Bound states of a waveguide link with two leads

· · · ↑
· · A B
· C D ·
← E · ·

The lettered columns are 2, 2 and 2 wide, and the rows, from the top, 3, 3 and 1 high. Each arrow continues its row or column to infinity. With hard walls, bound the eigenvalues λₙ of −∇² below the continuum.

Bounds are rounded outwards (lower ones down, upper ones up). Gaps and binding energies come from the printed numbers.

The leads are 1 and 2 wide, so the continuum's edge is π²/4 = 2.467401. Cutting off the leads and separating these pieces, with Neumann conditions on all sides that aren't entirely wall, can only lower any level that lies below the edge:

piece | size | hard on | levels/π²
AB, CD | 4×3 | left, right | (1/4)² + 0 = 1/16; (1/4)² + (1/3)² = 25/144; too high: (1/2)² + 0 = 1/4
E | 2×1 | right, bottom | too high: (1/4)² + (1/2)² = 5/16

With four values below 1/4, at most four levels lie there. Hard walls around AB (4×3, with 25/144) and CD (4×3, with 25/144) prove at least two.

Cut each lead off. A hard wall at the cut raises the levels. A Robin wall with the coefficient κ = √(t − ε), where t is that lead's threshold, can only lower any level that lies below the energy ε. With ε at the edge, finite elements (Lehmann–Goerisch from below, Ritz from above) bracket the count:

lead kept, in widths | Robin levels ≥ | hard levels ≤ | count | time
0 | 1.295, 1.499, 2.548 | 1.401, 1.638, 2.823 | 2 | 0.3 s
1/2 | 1.361, 1.544, 2.538 | 1.372, 1.563, 2.697 | 2 | 0.3 s
3/2 | 1.366, 1.553, 2.511 | 1.367, 1.554, 2.605 | 2 | 0.4 s

Putting ε at each level gives the lower bounds below, and trial tails that decay at the rate κ give the upper ones. Binding is the edge minus the upper bound.

n | widest lead's κ | lower | upper | binding/edge | gap/binding
1 | 1.048 | 1.36672 | 1.36677 | 44.6% | 0.0045%
2 | 0.9559 | 1.55337 | 1.55339 | 37.0% | 0.0022%

So exactly two levels lie below the edge. The maps give the trial probabilities in percent (uncertified), with the sign of ψ, or ± where both signs matter.

n = 1, with 1% in the leads:
 · 30 22
19 28  ·
<1  ·  ·

n = 2, with 2% in the leads:
  · −19 −27
+29 +22   ·
 +1   ·   ·